One electron on the bare nuclei of C₂H₄Cl₂S (SMILES CSC(Cl)Cl)

The 9 nuclei of C₂H₄Cl₂S are fixed by this idealized Z-matrix, in bohr and degrees:
C1
S2 C1 3.4
C3 S2 3.45 C1 101
Cl4 C3 3.35 S2 112 C1 −65
Cl5 C3 3.35 S2 112 C1 65
H6 C1 2.05 S2 111 C3 60
H7 C1 2.05 S2 108 C3 180
H8 C1 2.05 S2 111 C3 −60
H9 C3 2.05 S2 108 C1 180
One nonrelativistic electron in ℝ³ has H = −½Δ − Σ Zᵢ/rᵢ in atomic units. We enclose the deepest levels of this ion, C₂H₄Cl₂S⁶⁵⁺.

Bounds are rounded outwards (lower ones down, upper ones up). Percentages come from the printed numbers.

Near a nucleus Z, the other 8 attract by Φ + U₁ + U₂ + …, where the multipole Uₗ has the angular mean square (Mₗrˡ)²/(2l+1), so M₁ is the field. Its 1s level should be near e = −Z²/2 − Φ. Distances are shown rounded, but all sums use them unrounded.
S2: Φ = 6/3.4 + 6/3.45 + 2×17/5.64 + 2×1/4.56 + 1/4.48 + 1/4.53 ≈ 10.418, so e ≈ −138.418. The fields, 0.53 from Cl4, 0.53 from Cl5, 0.52 from C1, 0.50 from C3 and 4 more, combine to M₁ = 1.58; M₂ = 0.214 and M₃ = 0.077.
Cl4 and Cl5: Φ = 6/6.38 + 16/5.64 + 6/3.35 + 17/5.63 + 1/5.54 + 1/8.23 + 1/7.02 + 1/4.35 ≈ 9.263, so e ≈ −153.763. The fields at Cl4, 0.54 from Cl5, 0.53 from C3, 0.50 from S2, 0.15 from C1 and 4 more, combine to M₁ = 1.61; M₂ = 0.277 and M₃ = 0.055.

Cutting space into disjoint balls and their exterior, with Neumann conditions, lowers every level. For a nucleus alone in a ball of radius d, the slopes of hydrogen's regular s and p solutions at Zd give floors, in units of Z²: Cl (d = 0.9) has its first two levels above −0.501×289 and −0.126×289; S (d = 0.9) has its first two levels above −0.501×256 and −0.127×256; C (d = 0.7) has no level under −0.522×36; H (d = 0.5) has no level under −3.056. In Cl4's ball the others attract by at most Σ Z/(distance − 0.9) ≈ 6/5.48 + 16/4.74 + 6/2.45 + 17/4.73 + 1/4.64 + 1/7.33 + 1/6.12 + 1/3.45, which rounds up to 11.4. The exterior's potential is harmonic, so it is lowest on some ball's surface. For each ball, here are that attraction, the floors under its first two levels, and the floor under the potential on its surface.
ball | others | first | second | surface
C1 | 15.7 | −34.5 | – | −24.3
S2 | 13.1 | −141.4 | −45.7 | −30.9
C3 | 21.3 | −40.1 | – | −29.9
Cl4, Cl5 | 11.4 | −156.2 | −47.9 | −30.3
H9 (the worst H) | 18.0 | −21.1 | – | −20.0
So at most 3 levels lie under ρ = −47.9, set by Cl4's second level, and the ground energy is at least −156.2, against −2178 for the united atom. The balls tried give no ρ a full hartree above the 1s levels of C, so those aren't enclosed.

With that count, Temple's lower bound lies about σ²/(−47.9 − e) under the energy of a trial function with variance σ². A plain 1s has σ² ≈ M₁²/Z² + 9M₂²/2Z⁴ + 45M₃²/Z⁶. The factor 1 + Σ Uₗ(1/(lZ²) + r/((l+1)Z)), over l ≤ L, cancels those multipoles and gains about 9M₁²/4Z⁴ + 15M₂²/2Z⁶ + 525M₃²/8Z⁸.
S2: σ² ≈ 1.58²/256 + 0.214²/14564 + 0.077²/372827 ≈ 0.0098, and with every remainder bounded it is at most 0.0097, costing 0.0097/90.5 = 0.00011. Polarizing gains 8.6×10⁻⁵ + 2.0×10⁻⁸ + 9.1×10⁻¹¹, and leaves σ² ≤ 3.6×10⁻⁶, 6.9×10⁻⁸, 5.2×10⁻⁸ for L = 1, 2, 3.
Cl4 and Cl5: σ² ≈ 1.61²/289 + 0.277²/18560 + 0.055²/536390 ≈ 0.0090, and with every remainder bounded it is at most 0.0090, costing 0.0090/106 = 8.5×10⁻⁵. Polarizing gains 7.0×10⁻⁵ + 2.4×10⁻⁸ + 2.8×10⁻¹¹, and leaves σ² ≤ 4.7×10⁻⁶, 4.2×10⁻⁸, 3.5×10⁻⁸ for L = 1, 2, 3.

Lehmann's method treats the 3 functions together: if (H−λ)(H−ρ) is negative on the span of m of them, m levels lie between λ and ρ. Terms between sites are bounded by Cauchy–Schwarz. This and Ritz's upper bounds take 0.3 s of interval arithmetic. The table has each level's enclosure without polarization, its widths before rounding as L grows, and the best enclosure.
level | near | L=0 | widths at L=1, 2, 3 | best | width/Φ
1 | Cl4/Cl5 | [−153.763508, −153.763422] | 4×10⁻⁸, 4×10⁻¹⁰, 3×10⁻¹⁰ | [−153.763492564, −153.763492563] | 1×10⁻⁸%
2 | Cl4/Cl5 | [−153.763508, −153.763422] | 4×10⁻⁸, 4×10⁻¹⁰, 3×10⁻¹⁰ | [−153.763492564, −153.763492563] | 1×10⁻⁸%
3 | S2 | [−138.41792, −138.41780] | 4×10⁻⁸, 7×10⁻¹⁰, 5×10⁻¹⁰ | [−138.417893074, −138.417893072] | 2×10⁻⁸%

Cl4 and Cl5, 5.63 apart, have an element of H − e of at most 6×10⁻¹⁷ between their functions. Levels 1 and 2 aren't resolved, and differ by at most 1.0×10⁻⁹. To more digits S2's e is in [−138.4178079, −138.4178078], so level 3 lies between 8.51×10⁻⁵ and 8.53×10⁻⁵ below it. The balls' −156.2 was 1.6% too low.